Raising a lower bound with cutting planes, one fixed square at a time: 6 electrons in 4 orbitals of methyl isocyanate

Methyl isocyanate (C₂H₃NO, SMILES CN=C=O, with its heavy atoms numbered from the left). Its heavy atoms lie in the xy plane. Bond lengths in Å: N–C3 1.19; C3–O 1.16. We keep 6 electrons in 4 localized RHF/6-31G* orbitals, and freeze the other 24. Filled in the mean field: 1 = πz(C3–O), 2 = π(N–C3), 3 = πz(N–C3). Empty: 4 = πz*(N–C3–O).

Let a_p and b_p remove an up and a down electron from orbital p, and E_pq = a_p†a_q + b_p†b_q. Then H = Σ h_pq E_pq + ½ Σ (pq|rs) (E_pq E_rs − δ_qr E_ps) is defined by these rounded integrals, with h_pq = h_qp and (pq|rs) = (qp|rs) = (rs|pq). Any others are set to zero. That can drop small repulsion integrals, apart from their mean field, which we add to h. With that and the rounding, this H is only a model of the active space. Energies are in millihartree.
h11 = −2325, h22 = −2692, h33 = −2669, h44 = −2148, h13 = −81, h14 = 109, h34 = −95
(11|11) = 682, (11|22) = 265, (11|33) = 281, (11|44) = 448, (22|22) = 600, (22|33) = 528, (22|44) = 436, (33|33) = 576, (33|44) = 471, (44|44) = 529
(12|12) = 2, (13|13) = 12, (14|14) = 96, (23|23) = 30, (24|24) = 17, (34|34) = 114
(11|13) = 4, (11|14) = 124, (11|34) = −78, (22|13) = −8, (22|14) = −62, (22|34) = 82, (33|13) = −6, (33|14) = −72, (33|34) = 81, (44|13) = 19, (44|14) = −33, (44|34) = −31
(12|23) = −2, (12|24) = −5, (13|14) = −17, (13|34) = −30, (14|34) = −3, (23|24) = 12

E₀ is the lowest energy of this finite-basis H for 6 electrons with total spin 0. ⟨H⟩ is linear in the moments γ_pq = ⟨E_pq⟩ and Γ(pq|rs) = ⟨E_pq E_rs⟩ − δ_qr γ_ps, the spin-free one- and two-electron reduced density matrices (RDMs). As H is real, we can take the state to be real, with γ_pq = γ_qp and Γ(pq|rs) = Γ(rs|pq) = Γ(qp|sr). Minimizing ⟨H⟩ over all values of the moments that meet a chosen set of necessary conditions is a semidefinite program, and gives a lower bound (the variational 2-RDM method, or bootstrap).

Our operators are the excitations E_pq, the triplet excitations M_pq = √6 b_p†a_q, the singlet pairs S_pq = b_q a_p + b_p a_q, the triplet pairs T_pq = √6 a_q a_p, the hole pairs S† and T†, and c_p = √2 a_p and c†. The square roots only clear fractions. Averaging a state over all directions of its spin leaves γ and Γ unchanged, so we always do so, for trial states too. Then γ and Γ determine the averages of our operators' products. Normal ordering gives
⟨E_pq†E_rs⟩ = δ_pr γ_qs + Γ(qp|rs)
⟨M_pq†M_rs⟩ = 3δ_pr γ_qs − Γ(qp|rs) − 2Γ(qs|rp)
⟨S_pq†S_rs⟩ = Γ(pr|qs) + Γ(ps|qr)
For holes, add 2δ_pq w_rs + 2δ_rs w_pq − δ_ps w_rq − δ_rq w_ps to each Γ(pq|rs), where w = δ − γ.

The N-representability conditions that we impose are:
- Sum rules, two for the number of electrons and one for the total spin: Σ γ_pp = 6, Σ_r Γ(pq|rr) = 5γ_pq and Σ_r Γ(pr|rq) = −γ_pq.
- Box bounds: 0 ≤ γ_pp ≤ 2, 0 ≤ Γ(pp|qq) ≤ 4, and any other γ is within ±1 and Γ within ±2.
- ⟨A†A⟩ ≥ 0 for each single operator A above.
- The square O†O has ⟨O†O⟩ ≥ 0 for every real combination O of the operators in a chosen basis, so that their moment matrix ⟨A†B⟩ is positive semidefinite. It has a block for each type of operator, and the constant 1 counts as type E. Complete blocks give the P (S, T), Q (S†, T†) and G (E, M) conditions. With only two holes, Q alone would already be exact.

This H is small enough to diagonalize, so we do that first. To make a trial state, we take the main kets of the exact lowest state, and optimize and round their amplitudes. This trial state, which we don't normalize, gives an upper bound. In its kets, pq creates the singlet pair a_p†b_q† + a_q†b_p†, and pp creates a_p†b_p†.
ψ = 200|11 22 33⟩ − 20|11 22 44⟩ − 14|22 33 44⟩ − 3|11 22 34⟩ − 3|13 22 44⟩ − 2|11 33 44⟩ − 2|14 22 33⟩
Its energy is U ≈ −9324.324, and its correlation energy, counted from its first ket, is 18.3. The orbitals hold 1.99, 2.00, 1.98 and 0.03 electrons. By the gap we mean U minus the lower bound, and by a gain or loss a rise or fall of the lower bound. We also solve with complete blocks beforehand, and use that bound and E₀ to judge our progress and decide when to stop.

We start with the operators that come nearest to annihilating ψ, those whose ⟨A†A⟩ in ψ is under 0.3 times its average over all states with this number and spin:
Block E: all but the constant, E11, E22, E33, E41, E42 and E43
Block M: all but M41, M42 and M43
Block S: S14, S24, S34, S44
Block S†: all but S44†
Block T: T14, T24, T34
Block c: c4
Block c†: all but c4†
The bound is then −9774.

Instead of enlarging the basis, we now add cutting planes: single conditions ⟨O†O⟩ ≥ 0, in which O has up to 5 terms with fixed coefficients. The most violated cut on a few operators is the lowest eigenvector of their moment matrix at the minimizer. We also try 1 − θ times that matrix plus θ times the trial state's, which favours an O that nearly annihilates ψ. The eigenvectors are scaled and rounded to integers.

If the square averages to −v at the minimizer and to s in ψ, then moving the minimizer a fraction v/(v + s) of the way to ψ satisfies the cut. So its gain has the ceiling gap × v/(v + s). At each step we search all the operators, in the basis or not, for small sets that give a violated cut, and shortlist up to ten by cheap estimates that use ψ. We make their cuts for θ = 0, 0.5, 0.8 and 0.95, and discard any that the minimizer satisfies. We try the rest by solving again, and keep the best. Those that we show or work through are picked afterwards: the winner, and a random sample that favours cuts from the same set. Choices are made before rounding, and ties or very near ties are broken arbitrarily. Gains, losses and computed bounds follow from the rounded gaps, so a very small gain or loss shows as zero. Moments, matrix entries, weights and other diagnostics are each rounded from unrounded values, so they can disagree in the last digits, or show as zero when small. Numbers are computed in floating point unless they are called proved. Proved bounds are rounded outwards, and the windows between them come from the printed numbers, as do percentages. By the minimizer we mean the optimal moments, taken near their analytic centre if they aren't unique.

The dual solution is a certificate: it writes ⟨H⟩ as the bound plus nonnegative terms, such as weighted squares. A term's slack is its value in ψ, so the slacks add up to the gap and show where the bound, or ψ, falls short. In a tight certificate, an operator's square can therefore have a large weight only if the operator nearly annihilates ψ. A certificate's split into squares isn't unique, so squares that we quote in different places can come from different splits.

Step 1. The gap is 450. We try 25 cuts, and show 6.
The minimizer has Γ(14|14) = −2 (−0.14 in ψ; coefficient 96 in ⟨H⟩, counting every term with this moment) and Γ(34|34) = −2 (−0.20 in ψ; coefficient 114 in ⟨H⟩). For A = S11†, B = S33† and C = S44†,
⟨A†A⟩ = 4 − 4γ11 + 2Γ(11|11) = 0
⟨A†B⟩ = 2Γ(13|13) = 0, ⟨B†B⟩ = 4 − 4γ33 + 2Γ(33|33) = 0
⟨A†C⟩ = 2Γ(14|14) = −4, ⟨B†C⟩ = 2Γ(34|34) = −4, ⟨C†C⟩ = 4 − 4γ44 + 2Γ(44|44) = 4
In ψ, these entries are 0.02; 0.028, 0.04; −0.28, −0.39, 3.94.
θ | O | ⟨O†O⟩ | in ψ | ceiling | gain
0 | A + B + C | −12 | 2.7 | 367 | 288
0.8 | 2A + 2B + C | −28 | 1.7 | 424 | 336
0.95 | 4A + 4B + C | −60 | 0.4 | 447 | 360
0 | M14 − M34 − M41 + M43 | −36 | 10 | 352 | 18
0.5 | S11† − S13† + S22† + S33† + S44† | −28 | 2.6 | 412 | 75
0.5 | S22† + S33† + S44† | −12 | 3.1 | 358 | 51
We keep the square of 4 S11† + 4 S33† + S44†. Since S33† puts an electron into the nearly full πz(N–C3), it nearly annihilates ψ, and its square averages to only 0.039 there.

Step 2. The gap is 89.7. We try 22 cuts, and show 6.
Terms with most slack, taking at most one from each block: 17(2 + Γ(24|24)) has 34; 18(2 + Γ(34|34)) has 32.
The minimizer has Γ(24|24) = −2 (−0.02 in ψ; coefficient 17 in ⟨H⟩) and Γ(34|34) = −2 (−0.20 in ψ; coefficient 114 in ⟨H⟩). For A = S22†, B = S33† and C = S44†,
⟨A†A⟩ = 4 − 4γ22 + 2Γ(22|22) = 0
⟨A†B⟩ = 2Γ(23|23) = 0, ⟨B†B⟩ = 4 − 4γ33 + 2Γ(33|33) = 0
⟨A†C⟩ = 2Γ(24|24) = −4, ⟨B†C⟩ = 2Γ(34|34) = −4, ⟨C†C⟩ = 4 − 4γ44 + 2Γ(44|44) = 4
In ψ, these entries are 0.00; 0.004, 0.04; −0.04, −0.39, 3.94.
θ | O | ⟨O†O⟩ | in ψ | ceiling | gain
0 | A + B + C | −12 | 3.1 | 71 | 51.0
0.8 | 2A + 2B + C | −28 | 2.4 | 83 | 59.5
0.95 | 5B + 3A + C | −60 | 0.9 | 88 | 54.0
0 | M14 − M34 + M43 | −18 | 4.7 | 71 | 18.0
0 | 2 S44 − S13 + S33 | −26 | 4.4 | 77 | 19.5
0.95 | 4 S33† − 2 S13† + 2 S22† + S44† | −60 | 1.2 | 88 | 55.5
We keep the square of 2 S22† + 2 S33† + S44†. Since S22† puts an electron into the nearly full π(N–C3), it nearly annihilates ψ, and its square averages to only 0.0004 there.

Step 3. The gap is 30.2. We try 21 cuts, and show 6.
Terms with most slack: 6.0(2 − Γ(14|34)) has 12; the square of S22† + S33† + 0.5 S44† with weight 8.5 has 5.
The minimizer has Γ(14|34) = 2 (0.03 in ψ; coefficient −6 in ⟨H⟩) and Γ(14|14) = 1.75 (−0.14 in ψ; coefficient 96 in ⟨H⟩). For A = S44, B = S11 and C = S13,
⟨A†A⟩ = 2Γ(44|44) = 0
⟨A†B⟩ = 2Γ(14|14) = 3.5, ⟨B†B⟩ = 2Γ(11|11) = 4
⟨A†C⟩ = 2Γ(14|34) = 4, ⟨B†C⟩ = 2Γ(11|13) = 0, ⟨C†C⟩ = Γ(11|33) + Γ(13|31) = 2
In ψ, these entries are 0.061; −0.28, 3.98; 0.059, 0.01, 1.97.
θ | O | ⟨O†O⟩ | in ψ | ceiling | gain
0 | 2A − B − C | −24 | 7.1 | 23.3 | 3.0
0.5 | 3A − 2C − B | −57 | 13 | 24.6 | 7.3
0.8 | 3A − C | −22 | 2.2 | 27.5 | 11.0
0.95 | 6A − C | −46 | 3.5 | 28.1 | 11.5
0.5 | 2 S44 − S13 | −14 | 2.0 | 26.4 | 10.5
0 | 2 S13† − S44† | −12 | 3.7 | 23.1 | 9.0
We keep the square of 6 S44 − S13.

Step 4. The gap is 18.68. We try 25 cuts, and show 7.
Terms with most slack: the square of S22† + S33† + 0.5 S44† with weight 8.5 has 5.1; the square of S11† + S33† + 0.25 S44† with weight 96 has 2.4.
The minimizer has Γ(11|34) = 2 (−0.05 in ψ; coefficient −156 in ⟨H⟩) and Γ(34|34) = −2 (−0.20 in ψ; coefficient 114 in ⟨H⟩). For A = E34, B = E11 and C = E43,
⟨A†A⟩ = γ44 + Γ(34|43) = 0
⟨A†B⟩ = Γ(11|34) = 2, ⟨B†B⟩ = γ11 + Γ(11|11) = 4
⟨A†C⟩ = Γ(34|34) = −2, ⟨B†C⟩ = Γ(11|34) = 2, ⟨C†C⟩ = γ33 + Γ(34|43) = 2
In ψ, these entries are 0.021; −0.053, 3.98; −0.197, −0.05, 1.97.
θ | O | ⟨O†O⟩ | in ψ | ceiling | gain
0 | 2A − B + C | −14 | 5.6 | 13.3 | 2.34
0.5 | 3A − B + C | −22 | 5.4 | 15.0 | 2.75
0.8 | 6A + 2C − B | −68 | 8.7 | 16.6 | 2.84
0.95 | 6A + C | −22 | 0.4 | 18.3 | 1.84
0.5 | 2 E34 + E43 | −6.0 | 1.3 | 15.4 | 1.50
0.8 | 3 M34 − M43 | −30 | 2.9 | 17.0 | 1.67
0.8 | 3 S33† − S11† + S44† | −27 | 2.3 | 17.2 | 1.69
We keep the square of 6 E34 + 2 E43 − E11.

Step 5. The gap is 15.84. We try 30 cuts, and show 8.
Slack in each block or other part of the certificate, leaving out any that rounds to zero: box bounds 1.6, single operators 2.3, E 1.1, cuts 8.7, M 0.9, S 0.2, S† 0.5, T 0.2, c 0.1, c† 0.2.
The minimizer has Γ(24|24) = −1.33 (−0.02 in ψ; coefficient 17 in ⟨H⟩) and γ34 = 1 (−0.03 in ψ; coefficient −190 in ⟨H⟩). For A = S22†, B = S34† and C = S44†,
⟨A†A⟩ = 4 − 4γ22 + 2Γ(22|22) = 0
⟨A†B⟩ = 2Γ(23|24) = 0, ⟨B†B⟩ = 2 − γ33 − γ44 + Γ(33|44) + Γ(34|43) = 0
⟨A†C⟩ = 2Γ(24|24) = −2.67, ⟨B†C⟩ = −2γ34 + 2Γ(34|44) = −2, ⟨C†C⟩ = 4 − 4γ44 + 2Γ(44|44) = 4
In ψ, these entries are 0.00; 0.00, 0.00; −0.04, 0.06, 3.94.
θ | O | ⟨O†O⟩ | in ψ | ceiling | gain
0 | A + B + C | −5.3 | 4.0 | 9.0 | 0.38
0.5 | 2A + B + C | −11 | 3.9 | 11.7 | 0.48
0.8 | 4A + 2B + C | −25 | 3.9 | 13.7 | 0.57
0.95 | 16A + 5B + C | −101 | 3.3 | 15.3 | 0.64
0 | 2 E34 − 1 | −3.0 | 1.2 | 11.3 | 0.50
0 | 2 E24 + E42 | −3.3 | 1.9 | 10.1 | 0.41
0.95 | 17 M24 − M32 − M42 | −136 | 4.3 | 15.4 | 0.64
0.5 | 2 S11† + 2 S22† + S34† + S44† | −19 | 2.9 | 13.7 | 0.51
We keep the square of 16 S22† + 5 S34† + S44†.

Step 6. The gap is 15.20. We try 18 cuts, and show 8.
The minimizer has Γ(34|34) = −0.45 (−0.20 in ψ; coefficient 114 in ⟨H⟩). For A = M34 and B = M43,
⟨A†A⟩ = 3γ44 − 2Γ(33|44) − Γ(34|43) = 0
⟨A†B⟩ = −3Γ(34|34) = 1.35, ⟨B†B⟩ = 3γ33 − 2Γ(33|44) − Γ(34|43) = 6
In ψ, these entries are 0.0604; 0.5905, 5.906.
θ | O | ⟨O†O⟩ | in ψ | ceiling | gain
0 | 4A − B | −4.8 | 2.1 | 10.6 | 1.47
0.5 | 6A − B | −10 | 1.0 | 13.8 | 2.09
0.8 | 7A − B | −13 | 0.6 | 14.5 | 2.27
0.95 | 9A − B | −18 | 0.2 | 15.0 | 2.65
0.8 | 28 E14 − E43 | −2.7 | 8.5 | 3.7 | 0.28
0.8 | 28 M14 + M43 | −8.0 | 25 | 3.7 | 0.28
0 | 20 M34 + M41 | −4.0 | 27 | 1.96 | 0.20
0 | 10 S44 − S13 | −1.3 | 6.9 | 2.41 | 0.20
We keep the square of 9 M34 − M43. To see why M34 and M43 go together, note that M34|11 22 44⟩ = −M43|11 22 33⟩. These kets have amplitudes −20 and 200 in ψ, so they cancel in M34 − 0.1 M43. Its square averages to 0.0013 in ψ, against 0.060 for M34 alone.

Step 7. The gap is 12.55. We try 19 cuts, and show 8.
The minimizer has Γ(33|34) = −1 (−0.03 in ψ; coefficient 162 in ⟨H⟩). For A = M33 and B = M43,
⟨A†A⟩ = 3γ33 − 3Γ(33|33) = 0
⟨A†B⟩ = −3Γ(33|34) = 3, ⟨B†B⟩ = 3γ33 − 2Γ(33|44) − Γ(34|43) = 6
In ψ, these entries are 0.0027; 0.09, 5.91.
θ | O | ⟨O†O⟩ | in ψ | ceiling | gain
0 | 2A − B | −6.0 | 5.6 | 6.5 | 1.66
0.5 | 4A − B | −18 | 5.2 | 9.7 | 2.48
0.8 | 7A − B | −36 | 4.8 | 11.1 | 2.84
0.95 | 20A − B | −114 | 3.4 | 12.2 | 3.15
0.95 | 9 E34 + 1 | −17 | 2.2 | 11.1 | 3.13
0 | 3 M33 − 3 M44 − 2 M43 | −48 | 22 | 8.6 | 2.21
0.5 | 4 M44 + M43 | −18 | 5.2 | 9.7 | 2.48
0.8 | 7 S34† − S44† | −24 | 3.2 | 11.1 | 2.84
We keep the square of 20 M33 − M43.

Step 8. The gap is 9.40. We try 22 cuts, and show 6.
Terms with most slack: the square of S11† + S33† + 0.25 S44† with weight 96 has 2.4; the square of S22† + 0.31 S34† + 0.06 S44† with weight 68 has 0.9.
The minimizer has γ33 = 2 (1.979 in ψ) and Γ(13|13) = 0 (0.014 in ψ; coefficient 12 in ⟨H⟩). For A = S11†, B = S33† and C = S44†,
⟨A†A⟩ = 4 − 4γ11 + 2Γ(11|11) = 0
⟨A†B⟩ = 2Γ(13|13) = 0, ⟨B†B⟩ = 4 − 4γ33 + 2Γ(33|33) = 0
⟨A†C⟩ = 2Γ(14|14) = −0.28, ⟨B†C⟩ = 2Γ(34|34) = −0.22, ⟨C†C⟩ = 4 − 4γ44 + 2Γ(44|44) = 4
In ψ, these entries are 0.0193; 0.02756, 0.0394; −0.2756, −0.3937, 3.937.
θ | O | ⟨O†O⟩ | in ψ | ceiling | gain
0 | 7A + 6B + C | −2.6 | 0.03 | 9.3 | 6.59
0.5 | 7A + 5B + C | −2.1 | <0.01 | 9.4 | 7.20
0.95 | 15A + 9B + 2C | −8.7 | 0.01 | 9.4 | 6.93
0.5 | 26 M14 − 2 M41 + M43 | −26 | 2.4 | 8.6 | 1.01
0 | 13 S44 + S11 − S13 + S33 | −7.3 | 1.3 | 8.0 | 0.84
0.8 | 7 S11† + 5 S33† − 4 S13† + S44† | −3.4 | 0.01 | 9.4 | 1.29
We keep the square of 7 S11† + 5 S33† + S44†. Note that S33†|11 22 44⟩ = S44†|11 22 33⟩. These kets have amplitudes −20 and 200 in ψ, so they cancel in S33† + 0.1 S44†. Its square averages to 0 in ψ, against 0.039 for S33† alone.

Step 9. The gap is 2.195. We try 26 cuts, and show 8.
Slack by part: E 0.10, cuts 1.99, M 0.10, S† 0.01.
Terms with most slack: the square of S22† + 0.31 S34† + 0.06 S44† with weight 68 has 0.9; the square of S44 − 0.17 S13 with weight 9.0 has 0.9.
The minimizer has Γ(14|34) = 0.22 (0.03 in ψ; coefficient −6 in ⟨H⟩) and Γ(11|33) = 3.909 (3.939 in ψ). For A = S13† and B = S44†,
⟨A†A⟩ = 2 − γ11 − γ33 + Γ(11|33) + Γ(13|31) = 0.0015
⟨A†B⟩ = 2Γ(14|34) = 0.43, ⟨B†B⟩ = 4 − 4γ44 + 2Γ(44|44) = 3.91
In ψ, these entries are 0.00089; 0.059, 3.937.
θ | O | ⟨O†O⟩ | in ψ | ceiling | gain
0 | 8A − B | −2.9 | 3.0 | 1.08 | 0.020
0.5 | 13A − B | −7.0 | 2.6 | 1.60 | 0.068
0.8 | 24A − B | −16 | 1.6 | 2.00 | 0.279
0.95 | 40A − B | −28 | 0.6 | 2.15 | 0.379
0.5 | 6 M14 − 6 M34 − M41 + M43 | −12 | 2.0 | 1.88 | 0.053
0 | 6 S13† − 3 S11† − S44† | −2.8 | 1.9 | 1.31 | 0.020
0.5 | 7 S13† − 5 S33† − S44† | −4.8 | 0.61 | 1.95 | 0.148
0.8 | 40 S22† + S44† | −9.3 | 1.4 | 1.91 | 0.592
We keep the square of 40 S22† + S44†.

Step 10. The gap is 1.603. We try 26 cuts, and show 8.
Terms with most slack: the square of S44 − 0.17 S13 with weight 9.0 has 0.86; the square of S22† + 0.31 S34† + 0.06 S44† with weight 26 has 0.33.
The minimizer has γ34 = 0.12 (−0.03 in ψ; coefficient −190 in ⟨H⟩). For A = S33†, B = S34†, C = S13† and D = S44†,
⟨A†A⟩ = 4 − 4γ33 + 2Γ(33|33) = 0
⟨A†B⟩ = −2γ34 + 2Γ(33|34) = 0, ⟨B†B⟩ = 2 − γ33 − γ44 + Γ(33|44) + Γ(34|43) = 0
⟨A†C⟩ = −2γ13 + 2Γ(13|33) = 0, ⟨B†C⟩ = −γ14 + Γ(13|34) + Γ(14|33) = 0, ⟨C†C⟩ = 2 − γ11 − γ33 + Γ(11|33) + Γ(13|31) = 0
⟨A†D⟩ = 2Γ(34|34) = −0.22, ⟨B†D⟩ = −2γ34 + 2Γ(34|44) = −0.24, ⟨C†D⟩ = 2Γ(14|34) = 0.17, ⟨D†D⟩ = 4 − 4γ44 + 2Γ(44|44) = 4
In ψ, these entries are 0.0394; −0.006, 0.001; −0.006, 0.001, 0.001; −0.394, 0.06, 0.06, 3.94.
θ | O | ⟨O†O⟩ | in ψ | ceiling | gain
0 | 6A + 6B − 4C + D | −2.9 | 0.73 | 1.28 | 0.240
0.5 | 8A + 7B − 5C + D | −4.6 | 0.21 | 1.53 | 0.328
0.8 | 9A + 7B − 5C + D | −5.0 | 0.07 | 1.58 | 0.420
0.95 | 10A + 7B − 6C + D | −5.8 | <0.01 | 1.60 | 0.601
0 | 15 M34 − M43 | −4.0 | 1.8 | 1.11 | 0.001
0.8 | 19 S44 + 2 S33 − S13 | −5.2 | 7.6 | 0.65 | 0.133
0 | 20 S13† − S44† | −2.7 | 1.9 | 0.94 | 0.200
0.95 | 31 S33† + 3 S44† | −5.3 | 0.04 | 1.59 | 0.002
We keep the square of 10 S33† + 7 S34† − 6 S13† + S44†.

Step 11. The gap is 1.002. We try 19 cuts, and show 8.
Slack by part: box bounds 0.06, single operators 0.13, E 0.18, cuts 0.40, M 0.17, S 0.02, S† 0.02, T 0.01, c† 0.01.
Terms with most slack: the square of S22† + … with weight 170 has 0.15; the square of M33 − 0.05 M43 with weight 17 has 0.14.
The minimizer has γ44 = 0 (0.031 in ψ). For A = M34 and B = M43,
⟨A†A⟩ = 3γ44 − 2Γ(33|44) − Γ(34|43) = 0
⟨A†B⟩ = −3Γ(34|34) = 0.3333, ⟨B†B⟩ = 3γ33 − 2Γ(33|44) − Γ(34|43) = 6
In ψ, these entries are 0.06038; 0.5905, 5.906.
θ | O | ⟨O†O⟩ | in ψ | ceiling | gain
0 | 15A − B | −4.0 | 1.8 | 0.69 | 0.290
0.5 | 12A − B | −2.0 | 0.43 | 0.82 | 0.361
0.8 | 11A − B | −1.3 | 0.22 | 0.86 | 0.394
0.95 | 10A − B | −0.67 | 0.13 | 0.84 | 0.394
0 | 30 E34 + 2 E43 + E22 | −7.7 | 3.7 | 0.68 | 0.302
0.5 | 20 M34 − 13 M14 − 2 M43 + M41 | −13 | 0.5 | 0.96 | 0.196
0 | 33 M33 − M43 | −3.9 | 2.9 | 0.57 | 0.099
0 | 13 S33† − 6 S34† + S44† | −3.0 | 0.60 | 0.84 | 0.466
We keep the square of 13 S33† − 6 S34† + S44†.

Steps 12 to 15, showing only what we keep:
step | gap | θ | O | ⟨O†O⟩ | in ψ | ceiling | gain
12 | 0.536 | 0.8 | 29 E34 + 3 E43 + 1 | −1.8 | 0.43 | 0.43 | 0.044
13 | 0.492 | 0.5 | 9 S33† + 8 S22† + S44† | −1.5 | <0.01 | 0.49 | 0.365
14 | 0.127 | 0 | 11 S33† + S44† | −0.28 | 0.039 | 0.111 | 0.024
15 | 0.103 | 0 | 10 S13† − 8 S33† − S44† | −0.48 | 0.010 | 0.101 | 0.050

With 15 cuts, the bound is −9324.377 and the gap is 0.053. We stop here, because the gap meets our target of 0.062. We did try 9 more cuts, which would have gained up to 0.015, but we leave them out. These are the cuts' weights in the final certificate, and what each is now worth:
step | gain when added | weight now | loss if removed now
1 | 360 | 0 | 0.000
2 | 59.5 | 0 | 0.000
3 | 11.5 | 0 | 0.000
4 | 2.84 | 0 | 0.000
5 | 0.64 | 0 | 0.000
6 | 2.65 | 0 | 0.000
7 | 3.15 | 0 | 0.000
8 | 7.20 | 3.4 | 7.67
9 | 0.592 | 0 | 0.000
10 | 0.601 | 0.075 | 0.344
11 | 0.466 | 0 | 0.000
12 | 0.044 | 0.002 | 0.000
13 | 0.365 | 0.53 | 0.326
14 | 0.024 | 0.45 | 0.074
15 | 0.050 | 0.11 | 0.050
Putting the cuts' terms into the basis instead (6 more operators), so that the solver can choose the coefficients, leaves a gap of 0.009.

Completing every block, which gives all of P, Q and G, would leave a gap of 0.009. Adding the T1 and T2 conditions as well, ⟨O†O + OO†⟩ ≥ 0 for every cubic O, would leave 0.009.

The sum-of-squares certificate for the conditions that we chose, rounded to rational numbers and verified in exact arithmetic, proves E₀ ≥ −9324.378.

With the trial state, we have proved −9324.378 ≤ E₀ ≤ −9324.324, a window of 0.054, or 0.30% of ψ's correlation energy. Our earlier diagonalization gave E₀ ≈ −9324.333, so the lower bound is off by 0.045 and the upper by 0.009.